10 bosons with linear forces in 2D

In the 2D continuum (ħ = 1), 10 bosons have H = Σ pᵢ²/2 + Σ rᵢⱼ, with 45 pairs. Bound the lowest energy E at zero total momentum.

Final and intermediate bounds are rounded outwards (lower ones down, upper ones up), with their coefficients rounded in the safe direction. Gaps come from the printed numbers.

1. Hall and Post's identity. At zero total momentum Σ pᵢ² = Σ (pᵢ − pⱼ)²/10, so H is 1/5 of a sum over pairs of h = −∇² + 5r.

2. A Coulomb envelope. Positive powers of r are convex in 1/r, so they lie above their tangents, and −∇² − g/r ≥ −g²/(2ℓ + 1)² at angular momentum ℓ.
Touching at r = 0.46, h ≥ −∇² + 4.6 − 1.058/r ≥ 4.6 − 1.058²/1 ≥ 3.480.
So E ≥ 9·3.480 = 31.32.

3. Local energies. If φu > 0 and Q = r(h − ε)(φu)/φ ≥ 0, then h ≥ ε at that angular momentum, by Barta's inequality. The polynomial u is the series solution of Q = 0, cut off and rounded down.
ε = 4.4, φ = exp(−2r): Q = −ru″ − (1 − 4r)u′ + (2 − 8.4r + 5r²)u.
Then u = 1 + 2r gives Q ≥ 3.6r − 11.8r² + 10r³ ≥ 0, as 11.8² ≤ 4·3.6·10.
ε = 4.79, φ = exp(−2.7r): Q = −ru″ − (1 − 5.4r)u′ + (2.7 − 12.08r + 5r²)u.
Then u = 1 + 2.7r + 2.44r² gives Q ≥ 0.03r + 5.324r² − 15.98r³ + 12.2r⁴ ≥ 0, as 15.98² ≤ 4·5.324·12.2.
ε = 4.96, φ = exp(−3.3r): Q = −ru″ − (1 − 6.6r)u′ + (3.3 − 15.85r + 5r²)u.
Then u = 1 + 3.3r + 4.205r² + 2.453r³ gives Q ≥ 0.0005r² + 6.5150r³ − 17.856r⁴ + 12.265r⁵ ≥ 0, as 17.856² ≤ 4·6.5150·12.265.
ε = 5.02, φ = exp(−3.8r): Q = −ru″ − (1 − 7.6r)u′ + (3.8 − 19.46r + 5r²)u.
Then u = 1 + 3.8r + 5.965r² + 4.931r³ + 2.130r⁴ gives Q ≥ 0.008r² + 0.0057r³ + 6.7137r⁴ − 16.795r⁵ + 10.65r⁶ ≥ 0, as 16.795² ≤ 4·6.7137·10.65.
The first polynomial gives E ≥ 9·4.4 = 39.6, and the last E ≥ 9·5.02 = 45.18.

4. A trial state. With all 10 in exp(−r²/2), the relative motion has the oscillator energy 9, half of it kinetic, and Σ⟨rᵢⱼ⟩ = 45·√(π/2) ≤ 56.400.

5. The upper bound. Stretching that state by t gives ⟨H⟩ ≤ 9/(2t²) + 56.4t. At t = 0.54, E ≤ 45.89.

Result: 45.18 ≤ E ≤ 45.89. Relative to the trial state's kinetic energy, (9/2)/0.54² ≈ 15.4, the gaps are 94.6% (Coulomb envelope), 40.8% (first polynomial) and 4.6% (last polynomial). The pair's numerical solution, which guided each ε, would give 45.72 (uncertified).